Anticommutation bounds for Ising bonds with mixed axes in a field on a 12-site fragment of the face-centred cubic lattice

With Pauli matrices X, Y, Z on 12 sites, H is the sum of
XᵢXⱼ on i–j = 5–6, 9–10
ZᵢZⱼ on i–j = 1–2, 1–5, 1–7, 2–6, 2–7, 3–4, 3–8, 3–9, 4–8, 4–10, 6–7, 6–11, 8–9, 9–12
YᵢYⱼ on i–j = 1–6, 2–3, 2–8, 3–7, 4–9, 5–11, 7–8, 10–12
−2Zᵢ on every site
Bound its lowest eigenvalue E₀.

Bounds, including those on the stars' eigenvalues, are rounded outwards (lower ones down, upper ones up). Percentages come from the printed bounds.

The 36 terms alone give E₀ ≥ −24×1 − 12×2 = −48. If strings P anticommute in pairs, (Σ cP)² = Σ c². Split H into such groups, and add up their minima:
  X₅X₆ + Y₁Y₆ − 2Z₆ ≥ −√6
  X₉X₁₀ + Y₄Y₉ − 2Z₉ ≥ −√6
  Y₂Y₃ − 2Z₃ ≥ −√5
  Y₂Y₈ − 2Z₂ ≥ −√5
  Y₃Y₇ − 2Z₇ ≥ −√5
  Y₅Y₁₁ − 2Z₁₁ ≥ −√5
  Y₇Y₈ − 2Z₈ ≥ −√5
  Y₁₀Y₁₂ − 2Z₁₂ ≥ −√5
  the 18 terms left, one by one, ≥ −22
So E₀ ≥ −2×√6 − 14×1 − 6×√5 − 4×2 ≥ −40.316.

Halving some terms between two groups does better:
  0.5X₅X₆ + 0.5Y₁Y₆ − 2Z₆ ≥ −√4.5
  0.5X₅X₆ + 0.5Y₅Y₁₁ − 2Z₅ ≥ −√4.5
  0.5X₉X₁₀ + 0.5Y₄Y₉ − 2Z₉ ≥ −√4.5
  0.5X₉X₁₀ + 0.5Y₁₀Y₁₂ − 2Z₁₀ ≥ −√4.5
  Z₂Z₆ + 0.5Y₂Y₃ ≥ −√1.25
  Z₂Z₇ + 0.5Y₂Y₈ ≥ −√1.25
  Z₃Z₈ + 0.5Y₃Y₇ ≥ −√1.25
  Z₈Z₉ + 0.5Y₂Y₈ ≥ −√1.25
  0.5Y₁Y₆ − 2Z₁ ≥ −√4.25
  0.5Y₂Y₃ − 2Z₂ ≥ −√4.25
  0.5Y₃Y₇ − 2Z₃ ≥ −√4.25
  0.5Y₄Y₉ − 2Z₄ ≥ −√4.25
  0.5Y₅Y₁₁ − 2Z₁₁ ≥ −√4.25
  0.5Y₇Y₈ − 2Z₇ ≥ −√4.25
  0.5Y₇Y₈ − 2Z₈ ≥ −√4.25
  0.5Y₁₀Y₁₂ − 2Z₁₂ ≥ −√4.25
  the 10 terms left, one by one, ≥ −10
So E₀ ≥ −4×√4.5 − 10×1 − 4×√1.25 − 8×√4.25 ≥ −39.450.

Or split H into stars, each with the field on a site and half of each of its bonds. Their lowest eigenvalues are at least −3.536 for {1,4}, −3.641 for {2,3,7,8}, −2.599 for {5,10}, −3.571 for {6,9} and −2.55 for {11,12}, so E₀ ≥ −39.076.

From above, take a stabilizer state with Z₂ = Z₃ = Z₅ = Z₇ = Z₈ = Z₁₀ = Z₁₁ = Z₁₂ = +1 and Z₁Z₂ = Z₂Z₆ = Z₃Z₄ = Z₃Z₉ = −1. Then Z₁Z₅ = Z₁Z₂·Z₂·Z₅ = −1, Z₁Z₇ = Z₁Z₂·Z₂·Z₇ = −1, Z₄Z₈ = Z₃Z₄·Z₃·Z₈ = −1, Z₄Z₁₀ = Z₃Z₄·Z₃·Z₁₀ = −1, Z₆Z₇ = Z₂Z₆·Z₂·Z₇ = −1, Z₆Z₁₁ = Z₂Z₆·Z₂·Z₁₁ = −1, Z₈Z₉ = Z₃Z₉·Z₃·Z₈ = −1, Z₉Z₁₂ = Z₃Z₉·Z₃·Z₁₂ = −1, Z₂Z₇ = Z₂·Z₇ = +1 (frustrated), Z₃Z₈ = Z₃·Z₈ = +1 (frustrated), Z₁ = Z₁Z₂·Z₂ = −1 (frustrated), Z₄ = Z₃Z₄·Z₃ = −1 (frustrated), Z₆ = Z₂Z₆·Z₂ = −1 (frustrated) and Z₉ = Z₃Z₉·Z₃ = −1 (frustrated). The other 10 terms average 0, as each anticommutes with one of these (X₅X₆ with Z₅, X₉X₁₀ with Z₁₀, Y₁Y₆ with Z₁Z₂, Y₂Y₃ with Z₂, Y₂Y₈ with Z₂, Y₃Y₇ with Z₃, Y₄Y₉ with Z₃Z₄, Y₅Y₁₁ with Z₅, …). So E₀ ≤ −8×2 − 12×1 + 2×1 + 4×2 = −18.

A Lanczos vector on 4096 states certifies E₀ ≤ −19.32804. Relative to that upper bound, the groups are 104% off, the stars 102% and the stabilizer state 6.9%. A moment bound minimizes ⟨H⟩ requiring only ⟨O†O⟩ ≥ 0, for O in the span of 1 and:
  the 36 single Paulis (47 moments after symmetry): E₀ ≥ −25.181, 30% off
  the 36 terms, knowing only which anticommute (Lovász): E₀ ≥ −38.992, 102% off
  the terms, with their true products (160 moments): E₀ ≥ −20.365, 5.4% off
  + all strings on a site or bond (684 moments, 0.8 s): E₀ ≥ −19.381, 0.27% off
  + products of touching terms (1067 moments, 2 s): E₀ ≥ −19.3366, 0.044% off
  + products of any two terms (4962 moments, 230 s): E₀ ≥ −19.32805, <0.001% off

Uncertified means of each type of term:
term | Lovász | last relaxation | a ground state
XX | −0.146 | −0.233 | −0.233
ZZ | −0.972 | −0.530 | −0.530
YY | −0.209 | −0.315 | −0.315
Z | 0.976 | 0.372 | 0.372